Sums of squares for a spin-½ chain with YXY, YY and Z terms

Each site n ∈ ℤ has a spin ½, with Pauli matrices Xₙ, Yₙ, Zₙ, and

H = Σₙ [YₙXₙ₊₁Yₙ₊₂ − YₙYₙ₊₁ − 0.75 Zₙ].

Bound the ground-state energy per site, e, by writing H as a constant plus squares.

Bounds are rounded outwards (lower ones down, upper ones up), but values after ≈ are rounded to the nearest. Gaps come from the printed numbers, unless stated otherwise.

Term by term, e ≥ −2.75. Anticommuting terms do better: (Y₁X₂Y₃ − Y₁Y₂ − 0.75Z₁)² = 2.5625, so e ≥ −√2.5625 ≥ −1.601.

A square A†A has a nonnegative mean, and a Pauli string's lies in [−1, 1]. Write ≃ for equality once summed over translates.
A = 5 + X₂ − X₁Z₂ − 3Z₁Z₂ − 3Y₂Y₃ + 3Y₂X₃Y₄ has A†A = 54 + 10X₂ − 10X₁Z₂ − 30Z₁Z₂ − 30Y₂Y₃ + 30Y₂X₃Y₄ ≃ 54 + 10X₁ − 10X₁Z₂ − 30Y₁Y₂ − 30Z₁Z₂ + 30Y₁X₂Y₃.
B = 3 − 4iY₁ − 6X₂ + 3X₁Z₂ + 12iY₁Z₂ + Z₁Z₂ − 8Y₂Y₃ has B†B = 279 + 24X₁ − 72Z₁ − 36X₂ − 96Z₂ + 10X₁Z₂ − 144Y₁Y₂ + 30Z₁Z₂ − 48Y₂Y₃ + 192Y₁X₂Y₃ ≃ 279 − 12X₁ − 168Z₁ + 10X₁Z₂ − 192Y₁Y₂ + 30Z₁Z₂ + 192Y₁X₂Y₃.
The summand of H is then ≃ (1/224) A†A + (1/224) B†B − 333/224 + (1/112) X₁ − (1/112) Y₁Y₂ + (1/112) Y₁X₂Y₃, so e ≥ −333/224 − 1/112 − 1/112 − 1/112 = −339/224 ≈ −1.5134.

A better choice:
C = 10 − 3Z₂ − 3Z₃ − 6Y₂Y₃ + 4Y₁X₂Y₃ + 4Y₂X₃Y₄ has C†C = 186 − 60Z₂ − 60Z₃ − 120Y₂Y₃ + 18Z₂Z₃ + 80Y₁X₂Y₃ + 80Y₂X₃Y₄ + 32Y₁Z₂Z₃Y₄ ≃ 186 − 120Z₁ − 120Y₁Y₂ + 18Z₁Z₂ + 160Y₁X₂Y₃ + 32Y₁Z₂Z₃Y₄.
D = 8 − 2Z₂ − 2Z₁Z₂ − 5Y₂Y₃ + 2Y₁X₂Y₃ + 3Y₂X₃Y₄ has D†D = 110 + 8Z₁ − 32Z₂ − 32Z₁Z₂ − 80Y₂Y₃ − 8X₁Y₂Y₃ + 32Y₁X₂Y₃ + 48Y₂X₃Y₄ + 12Y₁Z₂Z₃Y₄ ≃ 110 − 24Z₁ − 80Y₁Y₂ − 32Z₁Z₂ − 8X₁Y₂Y₃ + 80Y₁X₂Y₃ + 12Y₁Z₂Z₃Y₄.
E = 4 − Z₂ + Z₁Z₂ − 7iZ₂Y₃ − 4iX₁X₂Y₃ + 11Y₁X₂Y₃ − 5Y₂X₃Y₄ has E†E = 229 − 90Z₁ − 8Z₂ − 154Y₁Y₂ + 8Z₁Z₂ + 14X₁Y₂Y₃ + 88Y₁X₂Y₃ − 40Y₂X₃Y₄ − 110Y₁Z₂Z₃Y₄ ≃ 229 − 98Z₁ − 154Y₁Y₂ + 8Z₁Z₂ + 14X₁Y₂Y₃ + 48Y₁X₂Y₃ − 110Y₁Z₂Z₃Y₄.
The summand of H is then ≃ 0.00439 C†C + 0.0028 D†D + 0.00158 E†E − 1.48636 − 0.00116 Z₁ − 0.00588 Y₁Y₂ − 0.00206 Z₁Z₂ + 0.00028 X₁Y₂Y₃ − 0.00224 Y₁X₂Y₃ − 0.00028 Y₁Z₂Z₃Y₄, so e ≥ −1.49826, after subtracting the sizes of the leftover strings.

Matrix-product states of bond dimension χ give e ≤ −1.291 (χ = 2), −1.393 (χ = 4) and −1.394 (χ = 8 to 32). From its unrounded means, the best has ⟨C†C⟩ = 6.9, ⟨D†D⟩ = 8.4 and ⟨E†E⟩ = 26.5. With their weights these contribute 0.030 + 0.024 + 0.042 = 0.096 to its excess of about 0.104 over −1.49826, and the leftover strings the rest. The best product state found has −1.291, which puts the correlation energy at about 0.103. Gaps to −1.394 below are fractions of that.

A semidefinite program finds the best squares built from all strings, of limited length, in a window of sites, with leftover terms of H bounded by their size:

most factors | most sites spanned | window | strings | e ≥ | gap | time
1 | 1 | 4 | 13 | −2.190 | 773% | 0.02 s
1 | 1 | 12 | 37 | −2.176 | 759% | 0.03 s
2 | 2 | 4 | 40 | −1.443 | 48% | 0.03 s
2 | 2 | 10 | 112 | −1.414 | 19% | 0.4 s
2 | 3 | 6 | 100 | −1.409 | 15% | 0.3 s
3 | 3 | 4 | 112 | −1.443 | 48% | 0.2 s
3 | 3 | 6 | 208 | −1.408 | 14% | 3 s
2 | 3 | 10 | 184 | −1.406 | 12% | 2 s

So −1.406 ≤ e ≤ −1.394. The lower bound comes from the row (2, 3, 10), by a separate certificate that is not printed. The row (2, 3, 6) falls from −1.409 to −1.410 when the squares may not use Yₙ anywhere, −1.410 without YₙYₙ₊₁, −1.410 without Xₙ, −1.410 without YₙZₙ₊₁ and −1.410 without ZₙYₙ₊₁. Dropping YₙXₙ₊₁, XₙYₙ₊₁ or the identity alone widens its unrounded gap by under 3%. Other strings, which it uses no more than these, were not tested.

uncertified mean | best row's optimum | trial state
YₙXₙ₊₁Yₙ₊₂ | −0.544 | −0.506
YₙYₙ₊₁ | 0.615 | 0.641
Zₙ | 0.328 | 0.331
ZₙZₙ₊₁ | 0.291 | 0.282
XₙYₙ₊₁Yₙ₊₂ | −0.268 | −0.270
YₙZₙ₊₁Zₙ₊₂Yₙ₊₃ | 0.489 | 0.415